A one-dimensional cluster A₂B₂C with contact forces

The real line holds two bosons A of mass 2, two bosons B of mass 1 and a fixed centre C. H = Σpᵢ²/2mᵢ + Σgᵢⱼδ(xᵢ − xⱼ) over ten pairs (ħ = 1), where g(AA) = −2, g(AB) = −2, g(AC) = −1, g(BB) = −1 and g(BC) = −1. Is A₂B₂C stable, and where is the bottom E of its spectrum?

Decimal bounds, including those on the margin of stability, are rounded outwards (lower ones down, upper ones up). Percentages come from the printed bounds.

A pair of reduced mass μ has the cusp exp(−κ|x|), with κ = −μg: κ(AA) = 2 × 1 = 2, κ(AB) = 2 × 2/3 = 4/3, κ(AC) = 1 × 2 = 2, κ(BB) = 1 × 1/2 = 1/2 and κ(BC) = 1 × 1 = 1. So A₂ is bound at −½ × 2 × 2 = −2, AB is bound at −½ × 4/3 × 2 = −4/3, AC is bound at −½ × 2 × 1 = −1, B₂ is bound at −½ × 1/2 × 1 = −1/4 and BC is bound at −½ × 1 × 1 = −1/2.

Share each particle's kinetic energy equally among its attractive pairs (four for A, four for B), which then have reduced masses μ(AA) = 4, μ(AB) = 8/3, μ(AC) = 8, μ(BB) = 2 and μ(BC) = 4. That gives E ≥ −Σμg²/2 = −127/3 ≥ −42.3334.

Barta: E is at least the least Hψ/ψ of any positive ψ. The product ψ of the ten cusps cancels every δ, and decays in each gap at the rate a = Σκ of the pairs spanning it. With vᵢ = −∂ᵢ ln ψ/mᵢ, the 16 orderings up to reflection have
ordering | a | v | Hψ/ψ = −Σ½mv² | probability, rounded to sum to 1
AABBC | 20/3, 28/3, 49/6, 6 | −10/3, −4/3, 7/6, 13/6, 0 | −191/12 | 0.0421
AABCB | 20/3, 28/3, 49/6, 25/6 | −10/3, −4/3, 7/6, 0, 25/6 | −89/4 | 0.0607
AACBB | 20/3, 28/3, 22/3, 25/6 | −10/3, −4/3, 0, 19/6, 25/6 | −319/12 | 0.0676
ABABC | 20/3, 49/6, 49/6, 6 | −10/3, −3/2, 0, 13/6, 0 | −175/12 | 0.0482
ABACB | 20/3, 49/6, 49/6, 25/6 | −10/3, −3/2, 0, 0, 25/6 | −251/12 | 0.0693
ABBAC | 20/3, 49/6, 26/3, 6 | −10/3, −3/2, −1/2, 4/3, 0 | −509/36 | 0.0454
ABBCA | 20/3, 49/6, 26/3, 20/3 | −10/3, −3/2, −1/2, 0, 10/3 | −845/36 | 0.0408
ABCAB | 20/3, 49/6, 49/6, 25/6 | −10/3, −3/2, 0, 2, 25/6 | −299/12 | 0.0693
ABCBA | 20/3, 49/6, 49/6, 20/3 | −10/3, −3/2, 0, 3/2, 10/3 | −881/36 | 0.0217
ACABB | 20/3, 26/3, 22/3, 25/6 | −10/3, 0, 2/3, 19/6, 25/6 | −101/4 | 0.0728
ACBAB | 20/3, 26/3, 49/6, 25/6 | −10/3, 0, 1/2, 2, 25/6 | −287/12 | 0.0653
BAABC | 25/6, 49/6, 49/6, 6 | −25/6, −2, 0, 13/6, 0 | −541/36 | 0.0770
BAACB | 25/6, 49/6, 49/6, 25/6 | −25/6, −2, 0, 0, 25/6 | −769/36 | 0.1109
BABAC | 25/6, 49/6, 26/3, 6 | −25/6, −2, −1/2, 4/3, 0 | −175/12 | 0.0726
BACAB | 25/6, 49/6, 49/6, 25/6 | −25/6, −2, 0, 2, 25/6 | −913/36 | 0.0555
BBAAC | 25/6, 22/3, 26/3, 6 | −25/6, −19/6, −2/3, 4/3, 0 | −191/12 | 0.0808
The least value, in AACBB, proves E ≥ −319/12 ≥ −26.5834. The probabilities go as 1/Πa, halved for ABCBA and BACAB with no separate mirror image, and averaging with their unrounded values gives E ≤ −20.5055.

The v need not be a gradient. Squaring ∂ᵢ + mᵢvᵢ proves E ≥ −max Σ½mv² whenever the separation speeds of two neighbours, before and after their exchange, add up to at least −2g: 4 for AA, 4 for AB, 2 for AC, 2 for BB and 2 for BC. The centre C keeps v = 0. The optimum rounds to this, with v reversed and negated in mirror images.
ordering | v | Σ½mv²
AABBC | −4.05, −2.05, 0.28, 1.28, 0 | 21.4634
AABCB | −3.63, −1.63, 0.67, 0, 3.28 | 21.43745
AACBB | −3.14, −1.14, 0, 2.67, 3.67 | 21.4581
ABABC | −4.15, −2.37, −0.7, 1.37, 0 | 21.4594
ABACB | −3.7, −1.96, −0.26, 0, 3.37 | 21.35685
ABBAC | −4.18, −2.33, −1.33, 0.6, 0 | 21.4313
ABBCA | −3.61, −1.7, −0.7, 0, 2.6 | 21.4821
ABCAB | −3.15, −1.39, 0, 1.74, 3.9 | 21.52115
ABCBA | −3.14, −1.3, 0, 1.3, 3.14 | 21.4092
ACABB | −2.58, 0, 0.86, 3.22, 4.22 | 21.4844
ACBAB | −2.59, 0, 0.61, 2.25, 4.34 | 21.37445
BAABC | −4.97, −2.75, −0.75, 1.41, 0 | 21.4695
BAACB | −4.55, −2.29, −0.29, 0, 3.41 | 21.4935
BABAC | −4.98, −2.83, −1.25, 0.59, 0 | 21.53845
BACAB | −3.95, −1.71, 0, 1.71, 3.95 | 21.4507
BBAAC | −4.84, −3.84, −1.42, 0.58, 0 | 21.4384
In BAACB, for instance, BA has 2.26 + 1.74 = 4 with ABACB, AA has 2 × 2 = 4, AC has 0.29 + 1.71 = 2 with BACAB and CB has 3.41 − 1.41 = 2 with BAABC. Hence E ≥ −21.53845.

For an upper bound, let the rate in a gap depend freely on the two groups that it separates: a = 6.6 for A–AB₂C, 4 for B–A₂BC, 8.1 for C–A₂B₂, 9.7 for A₂–B₂C, 8.4 for AB–ABC, 9.3 for AC–AB₂, 7.2 for B₂–A₂C and 9.3 for BC–A₂B.
ordering | probability | v | Σ½mv² | contacts Σga
AABBC | 0.0311 | −3.3, −1.55, 0.4, 1.2, 0 | 14.09 | −13.2 − 19.4 − 9.3 − 8.1 = −50
AABCB | 0.0629 | −3.3, −1.55, 0.4, 0, 4 | 21.37 | −13.2 − 19.4 − 9.3 − 4 = −45.9
AACBB | 0.0813 | −3.3, −1.55, 0, 3.2, 4 | 26.41 | −13.2 − 9.7 − 7.2 − 4 = −34.1
ABABC | 0.0359 | −3.3, −1.8, −0.45, 1.2, 0 | 13.43 | −13.2 − 16.8 − 18.6 − 8.1 = −56.7
ABACB | 0.0727 | −3.3, −1.8, −0.45, 0, 4 | 20.71 | −13.2 − 16.8 − 9.3 − 4 = −43.3
ABBAC | 0.0359 | −3.3, −1.8, −0.9, 0.6, 0 | 13.28 | −13.2 − 8.4 − 18.6 − 8.1 = −48.3
ABBCA | 0.0440 | −3.3, −1.8, −0.9, 0, 3.3 | 23.81 | −13.2 − 8.4 − 9.3 − 6.6 = −37.5
ABCAB | 0.0805 | −3.3, −1.8, 0, 2.2, 4 | 25.35 | −13.2 − 8.4 − 8.4 − 8 = −38
ABCBA | 0.0244 | −3.3, −1.8, 0, 1.8, 3.3 | 25.02 | −13.2 − 8.4 − 8.4 − 13.2 = −43.2
ACABB | 0.0848 | −3.3, 0, 1.05, 3.2, 4 | 25.11 | −6.6 − 9.3 − 14.4 − 4 = −34.3
ACBAB | 0.0727 | −3.3, 0, 0.9, 2.2, 4 | 24.14 | −6.6 − 9.3 − 16.8 − 8 = −40.7
BAABC | 0.0592 | −4, −2.2, −0.45, 1.2, 0 | 13.76 | −8 − 16.8 − 18.6 − 8.1 = −51.5
BAACB | 0.1199 | −4, −2.2, −0.45, 0, 4 | 21.04 | −8 − 16.8 − 9.3 − 4 = −38.1
BABAC | 0.0592 | −4, −2.2, −0.9, 0.6, 0 | 13.61 | −8 − 16.8 − 18.6 − 8.1 = −51.5
BACAB | 0.0664 | −4, −2.2, 0, 2.2, 4 | 25.68 | −8 − 8.4 − 8.4 − 8 = −32.8
BBAAC | 0.0691 | −4, −3.2, −1.05, 0.6, 0 | 14.58 | −4 − 14.4 − 18.6 − 8.1 = −45.1
The unrounded entries give E ≤ −20.8897, and sums of 3, 8 and 24 such functions, with identical particles told apart and then symmetrized, give −20.9977, −21.0958 and −21.1688 (3.8 s).

Against E ≤ −21.1688, relative gaps are 100% for shared kinetic energy, 26% for Barta and 1.4% for the unrounded v, whose bound is −21.4568 (40 ms). Uncertified, the optimum's multipliers (and the trial state) give probability 0.122 (0.118) to BAACB, 0.104 (0.093) to AACBB and 0.097 (0.091) to ACABB, the trial state's three likeliest orderings, while ⟨δ⟩ is 3.38 (3.34) for AA, 2.58 (2.55) for AB, 3.99 (3.92) for AC, 1.96 (1.94) for BB and 2.78 (2.74) for BC.

The same bound on the fragments gives thresholds of at least −12.4260 for B + A₂BC, at least −12.0780 for C + A₂B₂, at least −8.2142 for A + AB₂C, at least −6.6981 for BC + A₂B, at least −5.8056 for B₂ + A₂C, at least −5.2288 for AB + ABC, at least −4.6219 for AC + AB₂ and at least −3.6900 for A₂ + B₂C. So A₂B₂C is stable, by at least 8.7428, or about 41% of |E|.